Spin conditions in density-matrix bounds: trans-hex-3-ene-1,5-diyne (C₆H₄), (6e, 6o)

The model geometry is planar C2h, with these bond lengths in Å: C1–C2, C5–C6 1.20; C2–C3, C4–C5 1.40; C3–C4 1.34; C1–H1, C6–H4 1.05; C3–H2, C4–H3 1.08. Angles: C2–C1–H1 180°, C1–C2–C3 180°, C4–C5–C6 180°, C5–C6–H4 180°, C2–C3–C4 123°, H2–C3–C4 121°. Dihedral: C2–C3–C4–C5 180°. H is the Coulomb Hamiltonian of 6 electrons in the 6 natural orbitals of a CASSCF/cc-pVDZ solution, averaged equally over ³Bu and ¹Ag, with 17 inner orbitals (9 ag, 8 bu) kept full. This finite model is defined by its integrals in double precision, and its lower bounds say nothing about the continuum.

Orbitals (C2h labels; main atomic weights):
1 (au): π(C–C); C2/C5 2p 43%, C3/C4 2p 32%
2 (bg): π(C1–C2, C5–C6); C2/C5 2p 53%, C1/C6 2p 41%
3 (au): π(C3–C4); C3/C4 2p 61%, C1/C6 2p 33%
4 (bg): π*(C3–C4); C3/C4 2p 62%, C1/C6 2p 31%
5 (au): π*(C1–C2, C5–C6); C2/C5 2p 52%, C1/C6 2p 41%
6 (bg): π*(C–C); C2/C5 2p 42%, C3/C4 2p 31%

The determinant Φ with occupations |221100⟩ and unpaired spins up lies at −229.2863 hartree. E is H's lowest triplet eigenvalue, in millihartree (mEh) from there, and −E will be called the correlation energy. How much does each way of imposing the spin tighten the lower bound, and can the bounds order the triplet and the singlet of this H?

Energy bounds are rounded outwards (lower ones down, upper ones up). The gaps and percentages that follow come from the printed numbers.

⟨H⟩ is linear in the one- and two-electron density matrices (the moments), so its minimum under conditions that every state obeys is a lower bound, here certified in interval arithmetic. The minimizing moments are called the optimum. With annihilators a, occupations n = a†a and their total N, ⟨B†B⟩ ≥ 0 for any linear combination B of monomials aa (D), a†a† (Q) or a†a (G). For aaa (T1) or a†aa (T2), the three-electron terms cancel in ⟨B†B + BB†⟩ ≥ 0. T2′ is ⟨B†B + CC†⟩ ≥ 0, where C is of type a†aa and B adds single annihilators to it.

Full CI (99 ³Bu functions) gives a state Ψ with the leading weights |221100⟩ 0.875, |212010⟩ 0.028, |122001⟩ 0.022, |121110⟩ 0.014, |211101⟩ 0.013, |111111⟩ 0.012 and occupations 1.932, 1.915, 1.036, 0.966, 0.085, 0.066. Ψ proves E ≤ −70.983 and is numerically exact, so a lower bound's gap to that is its own slack. The lowest singlet (¹Ag, led by |222000⟩ 0.885, |220200⟩ 0.038) is at most −185.345, the lowest quintet (⁵Ag, led by |211110⟩ 0.666, |121101⟩ 0.214) is at most 230.4 and the lowest septet (⁷Bu, led by |111111⟩ 1.00) is at most 568.6.

With only ⟨X(N − 6)⟩ = 0, for X = 1 or a†a, every spin is admitted, so the singlet caps the bound at −185.345. ⟨X(S_z − 1)⟩ = 0 admits every S ≥ 1. ⟨S²⟩ = 2 on spin-averaged moments admits mixtures, such as 5/6 singlet and 1/6 septet (5/6×0 + 1/6×12 = 2). Those trial states give 5/6×(−185.345) + 1/6×568.6 ≈ −59.7, which is above E, so this mixture does no harm. One can also fix ⟨S²⟩ together with any S_z of the triplet. In the top component, S_z = 1, which is Ψ's and has 4 ↑ and 2 ↓ electrons, ⟨S₋S₊⟩ = 2 − 1×2 = 0, so ⟨XS₊⟩ = 0 as well.

Lower bounds on E, with gaps over the correlation energy:
imposed | moments | DQG | DQG+T1 | DQG+T1+T2′ | seconds | ⟨S²⟩ at DQG
no spin | 201 | −190.1 (168%) | −186.1 (162%) | −185.4 (161%) | 0.06/0.1/0.6 | 0.00
S², averaged | 201 | −92.3 (30%) | −77.55 (9.3%) | −74.67 (5.2%) | 0.06/0.1/0.9 | 2.00
S_z = 1 alone | 498 | −72.839 (2.6%) | −71.202 (0.31%) | −71.001 (0.025%) | 0.4/0.7/2.8 | 2.00
S², S_z = 0 | 498 | −92.3 (30%) | −76.37 (7.6%) | −73.12 (3.0%) | 0.4/0.6/3.8 | 2.00
S², S_z = 1, S₊ | 498 | −72.786 (2.5%) | −71.193 (0.30%) | −71.000 (0.024%) | 0.4/0.7/2.7 | 2.00

The top component closes 92% of the averaged DQG gap. In a true triplet, the projection theorem gives that component's n↑, n↓ = n/2 ± 1/2 ⟨s·S⟩ for an orbital with occupation n and spin s. At the DQG optima (uncertified):
orbital | n↑, n↓ in Ψ | top component | averaged n | averaged ⟨s·S⟩ | implied n↑, n↓
1 | 0.986, 0.946 | 0.985, 0.945 | 1.885 | 0.123 | 1.004, 0.881
2 | 0.980, 0.935 | 0.980, 0.930 | 1.872 | 0.142 | 1.007, 0.865
3 | 0.976, 0.060 | 0.975, 0.065 | 1.275 | 0.731 | 1.003, 0.272
4 | 0.941, 0.025 | 0.937, 0.026 | 0.727 | 0.737 | 0.732, −0.005
5 | 0.065, 0.020 | 0.070, 0.020 | 0.127 | 0.141 | 0.134, −0.007
6 | 0.052, 0.014 | 0.054, 0.014 | 0.114 | 0.126 | 0.120, −0.006
No triplet has n₁↑ = 1.004, n₂↑ = 1.007, n₃↑ = 1.003, n₄↓ = −0.005, n₅↓ = −0.007 or n₆↓ = −0.006.

Even in the top component, the DQG optimum violates T1, for example on orbitals 2 [π(C1–C2, C5–C6)], 3 [π(C3–C4)], 4 [π*(C3–C4)] and 5 [π*(C1–C2, C5–C6)]. Take B₁ = a₅↑a₄↓a₂↓ and B₂ = a₄↓a₄↑a₃↓ (braces are anticommutators).
rounded mean of | Ψ | DQG
{B₁†, B₁} = n₂↓n₄↓n₅↑ + (1−n₂↓)(1−n₄↓)(1−n₅↑) = 1 − n₂↓ − n₄↓ − n₅↑ + n₂↓n₄↓ + n₂↓n₅↑ + n₄↓n₅↑ | 0.0152 | 0.0091
{B₂†, B₂} = n₃↓n₄↑n₄↓ + (1−n₃↓)(1−n₄↑)(1−n₄↓) | 0.0015 | 0.0005
{B₁†, B₂} = −[n₄↓ + (1−n₄↓)]a†₂↓a†₅↑a₄↑a₃↓ = −a†₂↓a†₅↑a₄↑a₃↓ | −0.0024 | −0.0048
In the last column the cross term's size exceeds the Cauchy–Schwarz limit √(0.0091×0.0005) = 0.0021. For B = B₁ + 2B₂, ⟨B†B + BB†⟩ = 0.0091 + 4×0.0005 − 4×0.0048 = −0.0081, against 0.0116 in Ψ. Alone, this 2×2 block gives E ≥ −72.768, closing 1.0% of the gap.

There too, the DQG optimum violates T2, for example on orbitals 1 [π(C–C)], 2 [π(C1–C2, C5–C6)], 3 [π(C3–C4)], 4 [π*(C3–C4)] and 6 [π*(C–C)]. Take B₁ = a†₃↑a₆↑a₄↑, B₂ = a†₁↓a₄↓a₄↑ and B₃ = a†₂↓a₄↑a₃↓.
rounded mean of | Ψ | DQG
{B₁†, B₁} = (1−n₃↑)n₄↑n₆↑ + n₃↑(1−n₄↑)(1−n₆↑) = n₃↑ − n₃↑n₄↑ − n₃↑n₆↑ + n₄↑n₆↑ | 0.0402 | 0.0404
{B₂†, B₂} = (1−n₁↓)n₄↑n₄↓ + n₁↓(1−n₄↑)(1−n₄↓) | 0.0354 | 0.0386
{B₃†, B₃} = (1−n₂↓)n₃↓n₄↑ + n₂↓(1−n₃↓)(1−n₄↑) | 0.0080 | 0.0030
{B₁†, B₂} = −[n₄↑ + (1−n₄↑)]a†₁↓a†₆↑a₄↓a₃↑ = −a†₁↓a†₆↑a₄↓a₃↑ | −0.0018 | −0.0019
{B₁†, B₃} = [n₄↑ + (1−n₄↑)]a†₂↓a†₆↑a₃↓a₃↑ = a†₂↓a†₆↑a₃↓a₃↑ | 0.0046 | 0.0061
{B₂†, B₃} = [n₄↑ + (1−n₄↑)]a†₂↓a†₄↓a₃↓a₁↓ = a†₂↓a†₄↓a₃↓a₁↓ | −0.0129 | −0.0109
For B = B₁ − 2B₂ − 6B₃, the last column gives ⟨B†B + BB†⟩ = 0.0404 + 4×0.0386 + 36×0.0030 + 4×0.0019 − 12×0.0061 − 24×0.0109 = −0.0244, against 0.1122 in Ψ. Alone, this 3×3 block gains next to nothing.

With averaged moments, the DQG optimum violates T1, for example on orbitals 1 [π(C–C)], 5 [π*(C1–C2, C5–C6)] and 6 [π*(C–C)]. Take B₁ = a₅↓a₅↑a₁↑ and B₂ = a₆↓a₆↑a₁↑.
rounded mean of | averaged Ψ | DQG
{B₁†, B₁} = n₁↑n₅↑n₅↓ + (1−n₁↑)(1−n₅↑)(1−n₅↓) = 1 − n₁↑ − n₅↑ − n₅↓ + n₁↑n₅↑ + n₁↑n₅↓ + n₅↑n₅↓ | 0.022 | 0.006
{B₂†, B₂} = n₁↑n₆↑n₆↓ + (1−n₁↑)(1−n₆↑)(1−n₆↓) | 0.014 | 0.000
{B₁†, B₂} = [n₁↑ + (1−n₁↑)]a†₅↑a†₅↓a₆↓a₆↑ = a†₅↑a†₅↓a₆↓a₆↑ | 0.006 | 0.012
In the last column B₂ has a mean square of about zero, which by Cauchy–Schwarz leaves no room for such a cross term. For B = B₁ − B₂, ⟨B†B + BB†⟩ = 0.006 + 0.000 − 2×0.012 = −0.018, against 0.024 in the averaged Ψ.

The singlet is bounded with averaged moments and ⟨S²⟩ = 0. With the top component's bounds and the two trial energies, that encloses its height above the triplet.
conditions | singlet ≥ | at least | at most
DQG | −189.97 | −189.97 − (−70.983) = −118.987 | −185.345 − (−72.786) = −112.559
DQG+T1 | −185.960 | −185.960 − (−70.983) = −114.977 | −185.345 − (−71.193) = −114.152
DQG+T1+T2′ | −185.394 | −185.394 − (−70.983) = −114.411 | −185.345 − (−71.000) = −114.345
DQG proves that the singlet is the lower of the two in these orbitals, and the last rung pins the splitting to a width of 0.066, or 0.058% of the trial energies' difference.